Moment hierarchy for the spin-1 Heisenberg model on the stacked Cairo pentagonal lattice, J = (1, 1, 1, 1)

Spins 1 sit on the infinite stacked Cairo pentagonal lattice (identical layers directly above each other). Its 3D cell has six sites (A1, A2, B1 to B4), and B2(0,−1,0) is B2 shifted by (0,−1,0) cells. Each cell's 16 bonds form four symmetry classes:
class 1, J₁ = 1: A1–B1, A1–B2(0,−1,0), A1–B3, A1–B4, A2–B1(1,0,0), A2–B2, A2–B3, A2–B4(1,1,0) (in a layer, making sheets)
class 2, J₂ = 1: B1–B2, B3–B4(1,0,0) (in a layer, making dimers)
class 3, J₃ = 1: A1–A1(0,0,1), A2–A2(0,0,1) (between layers, making chains)
class 4, J₄ = 1: B1–B1(0,0,1), B2–B2(0,0,1), B3–B3(0,0,1), B4–B4(0,0,1) (between layers, making chains)
H = Σ J Sᵢ·Sⱼ counts each bond once, with ħ = 1. Bound the ground-state energy per site, e.

Bounds and proved ranges are rounded outwards (lower ends down, upper ends up), and a tiny safety margin can shift even round values. Gaps and percentages come from the printed numbers.

Let c₁, c₂, c₃, c₄ be the means of ⟨S·S⟩ over each class. Then e = (4/3)c₁ + (1/3)c₂ + (1/3)c₃ + (2/3)c₄. Squares give a first bound. Their four-spin terms cancel by S×S = iS, and an unbonded pair is given its extreme S·S.
Let S be A1's spin, and L₁ the sum over B1, B2(0,−1,0), B3, B4 and L₃ the sum over A1(0,0,1), A1(0,0,−1). For U = −6.8 S − L₁ − 0.9 L₃ + iS×(L₁ + 0.9 L₃) and V = 6.8 + S·(L₁ + 0.9 L₃),
  0 ≤ U†·U + V² = 138.72 + 37.8 S·L₁ + 34.29 S·L₃ + 3L₁² + 5.4 L₁·L₃ + 2.43 L₃².
On average S·L₁ = 4c₁, S·L₃ = 2c₃, L₁² ≤ 20, L₁·L₃ ≤ 8 and L₃² ≤ 6, so 151.2 c₁ + 68.58 c₃ ≥ −256.5.
Let S be B1's spin, and L₁ the sum over A1, A2(−1,0,0), L₂ the spin of B2 and L₄ the sum over B1(0,0,1), B1(0,0,−1). For U = −5.8 S − 0.9 L₁ − L₂ − L₄ + iS×(0.9 L₁ + L₂ + L₄) and V = 5.8 + S·(0.9 L₁ + L₂ + L₄),
  0 ≤ U†·U + V² = 100.92 + 28.89 S·L₁ + 31.8 S·L₂ + 31.8 S·L₄ + 2.43 L₁² + 5.4 L₁·L₂ + 5.4 L₁·L₄ + 3L₂² + 6L₂·L₄ + 3L₄².
On average S·L₁ = 2c₁, S·L₂ = c₂, S·L₄ = 2c₄, L₁² ≤ 6, L₁·L₂ ≤ 2, L₁·L₄ ≤ 4, L₂² = 2, L₂·L₄ ≤ 2 and L₄² ≤ 6, so 57.78 c₁ + 31.8 c₂ + 63.6 c₄ ≥ −183.9.
Multiplying by 0.004813 and 0.01048 and adding gives e ≥ −3.16181 + R, with the remainder R = 0.00008 c₁ + 0.00007 c₂ + 0.00326 c₃ + 0.00014 c₄ (rounded away from zero). Since c₁ ≥ −2, c₂ ≥ −2, c₃ ≥ −2 and c₄ ≥ −2, R ≥ −0.0071. So e ≥ −3.1690.

Any state bounds e from above. These repeat a unit along the given cell vectors, perhaps with commuting or disjoint gates on top, so that interval arithmetic can evaluate them on the infinite lattice.
optimized unit | repeated by | e ≤
twelve unentangled spins | (1,0,1) (0,1,1) (0,0,2) | −2.2761
twelve spins with 32 commuting gates exp(−iθSᶻSᶻ), one a bond, in local axes | (1,0,1) (0,1,1) (0,0,2) | −2.5388
one 10-site and one 2-site cluster | (1,0,1) (0,1,1) (0,0,2) | −2.4228
one 10-site and one 2-site cluster joined by four 3-site gates | (1,0,1) (0,1,1) (0,0,2) | −2.5021

The matrix ⟨P†Q⟩ over any list of operators is positive semidefinite in every state. A ground state averaged over symmetries keeps its energy, so entries can be equated under translations and 16 point operations, and many vanish or coincide by spin symmetries and time reversal. Optimizing over the remaining entries, or moments, is a semidefinite program, whose dual certificate is verified in interval arithmetic. Lists are centred on A1 and B1, with 1 included, and reach is the sum of an operator's sites' distances from the centre, in bonds. For example, with A1, B1, A1(0,0,1) as sites 0 to 2, the matrix's real part, summed over components, includes
P \ Q | S₀ | S₁ | S₂ | iS₀×S₁ | iS₀×S₂
S₀ | 2 | c₁ | c₃ | −c₁ | −c₃
S₁ | c₁ | 2 | ⟨S₁·S₂⟩ | c₁ | 0
S₂ | c₃ | ⟨S₁·S₂⟩ | 2 | 0 | c₃
iS₀×S₁ | −c₁ | c₁ | 0 | 4 − c₁ − ⟨(S₀·S₁)²⟩ | 2⟨S₁·S₂⟩ − Re⟨(S₀·S₁)(S₀·S₂)⟩
iS₀×S₂ | −c₃ | 0 | c₃ | 2⟨S₁·S₂⟩ − Re⟨(S₀·S₁)(S₀·S₂)⟩ | 4 − c₃ − ⟨(S₀·S₂)²⟩

rung | operators added (how many at each centre) | moments | e ≥ | relative gap to −2.5388 | uncertified c₁, c₂, c₃, c₄ | seconds
1 | Sᵢ to reach 1 (7+6) | 12 | −5.3334 | 110% | −2.00, −2.00, −2.00, −2.00 | <0.1
2 | Sᵢ to reach 2 (25+22) | 46 | −4.5523 | 79% | −1.41, −2.00, −2.00, −2.00 | <0.1
3 | Sᵢ·Sⱼ on bonds to reach 4 (36+30) | 166 | −4.5523 | 79% | −1.41, −2.00, −2.00, −2.00 | <0.1
4 | Sᵢ×Sⱼ on bonds to reach 4 (36+30) | 369 | −2.8205 | 11% | −0.91, −1.14, −1.20, −1.23 | 0.3
5 | rank-2 SᵢSⱼ on bonds to reach 4 (36+30) | 369 | −2.8187 | 11% | −0.92, −1.13, −1.20, −1.23 | 0.3
6 | products of spins two steps apart to reach 2 (99+78) | 1201 | −2.7453 | 8.1% | −0.91, −1.07, −1.14, −1.19 | 1
7 | three-spin products to reach 2 (60+40) | 1293 | −2.7338 | 7.7% | −0.90, −1.07, −1.15, −1.19 | 2
8 | Sᵢ to reach 4 (129+121); Sᵢ×Sⱼ on bonds to reach 6 (110+99); products of spins two steps apart to reach 3 (123+96) | 4340 | −2.6812 | 5.6% | −0.86, −1.12, −1.14, −1.17 | 45
Rank 2 is the symmetric traceless part of the tensor product, and pairs two steps apart get all three products. Three-spin products live on connected triples, as Sᵢ(Sⱼ·Sₖ) and Sᵢ·(Sⱼ×Sₖ). The levels of a two-arm star require 2c₃ ≥ −3, but rungs 1, 2 and 3 have −4.00, −4.00 and −4.00. Rung 4 has −2.40.

Starting from rung 7's −2.7338, each group of operators is either dropped or extended by one shell, and the extensions' gains were used to choose rung 8:
operators | e ≥ if dropped | next reach (how many) | moments | e ≥ if extended
Sᵢ | −2.9361 | 3 (63+58) | 1614 | −2.7022
Sᵢ·Sⱼ on bonds | −2.7604 | 5 (98+88) | 1885 | −2.7326
Sᵢ×Sⱼ on bonds | −2.8563 | 5 (98+88) | 2461 | −2.7003
rank-2 SᵢSⱼ on bonds | −2.7338 | 5 (98+88) | 3053 | −2.7338
products of spins two steps apart | −2.7838 | 3 (123+96) | 1524 | −2.7298
three-spin products | −2.7453 | 3 (164+128) | 2345 | −2.7160
Dropping Sᵢ costs most, 0.2023 or 104% of that rung's gap. Of the extensions that were run, that of Sᵢ×Sⱼ on bonds gains most, 0.0335 or 17% of that rung's gap.

Rung 8 raises the −3.1690 worked out above to −2.6812, with a separate certificate that isn't printed. So −2.6812 ≤ e ≤ −2.5388, which is 0.2627 to 0.4051 below the unentangled state's −2.2761. Minimizing and maximizing a mean under rung 7 and e ≤ −2.5388 bounds it too.
symmetry-averaged mean | rung 8, uncertified | best trial state | proved range
c₁ | −0.862 | −0.784 | −1.127 to −0.606
c₂ | −1.119 | −1.124 | −1.616 to 0.308
c₃ | −1.135 | −1.105 | not run
c₄ | −1.172 | −1.124 | −1.381 to −0.764
S·S on A1–B1(0,0,1) (2 steps) | 0.669 | not run | 0.429 to 0.904
S·S on A1–B2 (2 steps) | 0.569 | not run | −0.644 to 0.770
S·S on A1–B2(0,0,1) (3 steps) | −0.572 | not run | −0.934 to 0.678
S·S on A1–B1(0,0,2) (3 steps) | −0.629 | not run | not run
S·S on A1–B2(0,0,2) (4 steps) | 0.570 | not run | not run

At other values of the spin S, rung 7 and a state with commuting gates, its repeating unit and angles chosen afresh for each row, give these bounds, beside the rung's uncertified means, all divided by S²:
S | e/S² ≥ | e/S² ≤ | relative gap | c₁ | c₂ | c₃ | c₄ | S·S on A1–B1(0,0,1)
1/2 | −3.2235 | −2.8196 | 14% | −1.08 | −1.23 | −1.30 | −1.40 | 0.70
3/2 | −2.5739 | −2.4491 | 5.1% | −0.83 | −1.04 | −1.10 | −1.13 | 0.72
2 | −2.4957 | −2.4051 | 3.8% | −0.80 | −1.03 | −1.08 | −1.09 | 0.71
5/2 | −2.4496 | −2.3789 | 3.0% | −0.78 | −1.02 | −1.06 | −1.07 | 0.71
3 | −2.4193 | −2.3615 | 2.4% | −0.77 | −1.02 | −1.05 | −1.06 | 0.71